Adsorbed layer on the centred rectangular lattice, with a hard core, V₃, V₄ and V₆

The infinite centred rectangular lattice consists of the integer points (x, y) with x + y even, with metric R² = x² + 2y². Each site has an occupation n = 0 or 1, and H = Σ V nᵢnⱼ, counting each pair once, with couplings labelled by symmetry class. No two particles may form a pair of class 1 or 2. The particles model adatoms on the long-bridge sites of a bcc(110) face, ignoring any lower symmetry of the substrate.

class | R² | example | pairs per site
1 | 3 | (0,0) to (1,1) | 2
2 | 4 | (0,0) to (2,0) | 1
3 | 8 | (0,0) to (0,2) | 1
4 | 11 | (0,0) to (3,1) | 2
6 | 16 | (0,0) to (4,0) | 1

Bound the least energy per site E₀ at each coverage θ from 0 to close packing, for (V₃, V₄, V₆) = (10, −7, 5), (20, 17, −8), (−6, 2, −3), (−8, 2, 5), (10, 11, 7) and (10, 2, 5).

With spatial averages θ = ⟨n⟩ and P = ⟨nᵢnⱼ⟩, the energy per site is E = V₃P₃ + 2V₄P₄ + V₆P₆. An inequality that holds in every state of a small cluster can be averaged over all the cluster's symmetry images. That makes it a linear constraint on these moments in any configuration, periodic or not. Below, a, b, c, … are the values on a cluster's sites, in order, and brackets give the classes of their pairs. Coexisting domains of two structures attain the chord between their points (θ, E). Kanamori's method proves a chord to be E₀ by writing E minus the chord as a sum of nonnegative terms.

For (10, −7, 5), E = 10P₃ − 14P₄ + 5P₆. A search of periodic cells suggests these structures, with moments (θ, P₃, P₄, P₆):
I: the empty lattice; (0, 0, 0, 0); E = 0
II: particles only where 3x − y ≡ 0 mod 8 (4-site cell); (1/4, 0, 1/8, 0); E = −7/4
III: particles only where x ≡ 0 mod 3 (3-site cell); (1/3, 1/3, 1/3, 0); E = −4/3

On the triangle a (0,0), b (3,1), c (0,2) [ac in class 3; ab, bc in 4], the integer N = a−b+c has ⟨N⟩ = θ and ⟨N²⟩ = 3θ + 2P₃ − 4P₄, so N(N−1) ≥ 0 gives L₁ = θ + P₃ − 2P₄ ≥ 0.
Chord I–II is exact, as E + 7θ = 7L₁ + 3P₃ + 5P₆ ≥ 0.
On the rhombus a (1,−1), b (0,0), c (2,0), d (1,1) [ab, ac, bc, bd, cd excluded; ad in 3], N = a+b+c+d has ⟨N⟩ = 4θ and ⟨N²⟩ = 4θ + 2P₃, so (N−1)(N−2) ≥ 0 gives L₂ = 1 − 4θ + P₃ ≥ 0.
Chord II–III is exact, as E − (5θ − 3) = 7L₁ + 3L₂ + 5P₆ ≥ 0.
On (0,0), (0,2) [in class 3], L₃ = ⟨b(1−a)⟩ = θ − P₃ ≥ 0.
Also 1/3 − θ = (1/3)L₂ + (1/3)L₃, so III is close-packed.

So at chemical potential μ the ground state has θ = 1/4 for −7 < μ < 5. A linear program at fixed θ also bounds E₀, starting from the range that the one-site moment leaves each term alone (Fréchet's inequalities). The table gives its bound at the θ of II and III as larger clusters are admitted, and the worst gap there, relative to |E| = 7/4 of II.

θ | 1/4 | 1/3 | gap
each term alone (Fréchet) | −7/2 | −14/3 | 190%
plus L on ≤ 3 sites | −7/4 | −7/3 | 57%
plus L on ≤ 4 sites | −7/4 | −4/3 | 0

For (20, 17, −8), E = 20P₃ + 34P₄ − 8P₆. The candidates are:
I: θ = 0, E = 0
IV: particles only at (0,0), with periods (2,2), (2,−2) (4-site cell); (1/4, 0, 0, 1/4); E = −2
III: θ = 1/3, E = 18

On (0,0), (4,0), (1,1) [ac excluded; bc in 4; ab in 6], (a−b+c)(a−b+c−1) ≥ 0 gives L₄ = θ − P₄ − P₆ ≥ 0.
Chord I–IV is exact, as E + 8θ = 8L₄ + 20P₃ + 42P₄ ≥ 0.
On the parallelogram a (0,0), b (2,0), c (−1,1), d (1,1) [ab, ac, ad, bd, cd excluded; bc in 4], N = a+b+c+d has ⟨N⟩ = 4θ and ⟨N²⟩ = 4θ + 2P₄, so (N−1)(N−2) ≥ 0 gives L₅ = 1 − 4θ + P₄ ≥ 0.
Chord IV–III is exact, as E − (240θ − 62) = 20L₂ + 8L₄ + 42L₅ ≥ 0.
So θ = 1/4 for −8 < μ < 240. At θ = 1/3 the linear program's bound, with Fréchet's inequalities always kept, drops from 18 to 46/3 without L₄ and 4 without L₅. No other single L matters there.

For (−6, 2, −3), E = −6P₃ + 4P₄ − 3P₆. The candidates are:
I: θ = 0, E = 0
V: particles only where x ≡ 0 mod 4 (4-site cell); (1/4, 1/4, 0, 1/4); E = −9/4
III: θ = 1/3, E = −2/3

Chord I–V is exact, as E + 9θ = 6L₃ + 3L₄ + 7P₄ ≥ 0.
Chord V–III is exact, as E − (19θ − 7) = 6L₃ + 3L₄ + 7L₅ ≥ 0.
So θ = 1/4 for −9 < μ < 19.

For (−8, 2, 5), E = −8P₃ + 4P₄ + 5P₆. The candidates are:
I: θ = 0, E = 0
VI: particles only where x ≡ 0 mod 5 (5-site cell); (1/5, 1/5, 0, 0); E = −8/5
III: θ = 1/3, E = −4/3

Chord I–VI is exact, as E + 8θ = 8L₃ + 4P₄ + 5P₆ ≥ 0.
On a (−2,0), b (0,0), c (2,0), d (−1,1), e (1,1) [ab, ad, bc, bd, be, ce, de excluded; ae, cd in 4; ac in 6], N = a+b+c+d+e has ⟨N⟩ = 5θ and ⟨N²⟩ = 5θ + 4P₄ + 2P₆, so (N−1)(N−2) ≥ 0 gives L₆ = 1 − 5θ + 2P₄ + P₆ ≥ 0.
Chord VI–III is exact, as E − (2θ − 2) = 8L₃ + 2L₆ + 3P₆ ≥ 0.
So θ = 1/5 for −8 < μ < 2.

For (10, 11, 7), E = 10P₃ + 22P₄ + 7P₆. The candidates are:
I: θ = 0, E = 0
VII: particles only where 5x − y ≡ 0 mod 12 (6-site cell); (1/6, 0, 0, 0); E = 0
IV: θ = 1/4, E = 7/4
III: θ = 1/3, E = 32/3

Chord I–VII is exact, as E = 10P₃ + 22P₄ + 7P₆ ≥ 0.
On a (−2,0), b (0,0), c (2,0), d (−1,1), e (1,1), f (3,1), g (0,2), k (2,2), add these lines, whose means follow the arrows:
  −(b + c + d + e + f + k) → −6θ
  ck → P₃
  bf + cd + dk + fg → 4P₄
  ac + df → 2P₆
  bk − ag → 0, in a further class 5, with R² = 12
Over 28 allowed states the least sum is −1, so L₇ = 1 − 6θ + P₃ + 4P₄ + 2P₆ ≥ 0.
Chord VII–IV is exact, as E − (21θ − 7/2) = (7/2)L₇ + (13/2)P₃ + 8P₄ ≥ 0.
Chord IV–III is exact, as E − (107θ − 25) = 10L₂ + 8L₄ + 15L₆ ≥ 0.
So θ = 1/6 for 0 < μ < 21 and θ = 1/4 for 21 < μ < 107.

For (10, 2, 5), E = 10P₃ + 4P₄ + 5P₆. The candidates are:
I: θ = 0, E = 0
VII: θ = 1/6, E = 0
II: θ = 1/4, E = 1/2
III: θ = 1/3, E = 14/3

Chord I–VII is exact, as E = 10P₃ + 4P₄ + 5P₆ ≥ 0.
Chord VII–II is exact, as E − (6θ − 1) = L₇ + 9P₃ + 3P₆ ≥ 0.
Chord II–III is exact, as E − (50θ − 12) = 10L₂ + 2L₆ + 3P₆ ≥ 0.
So θ = 1/6 for 0 < μ < 6 and θ = 1/4 for 6 < μ < 50.

The searches whose results were kept took 0.09 s, with candidate clusters and inequalities already listed.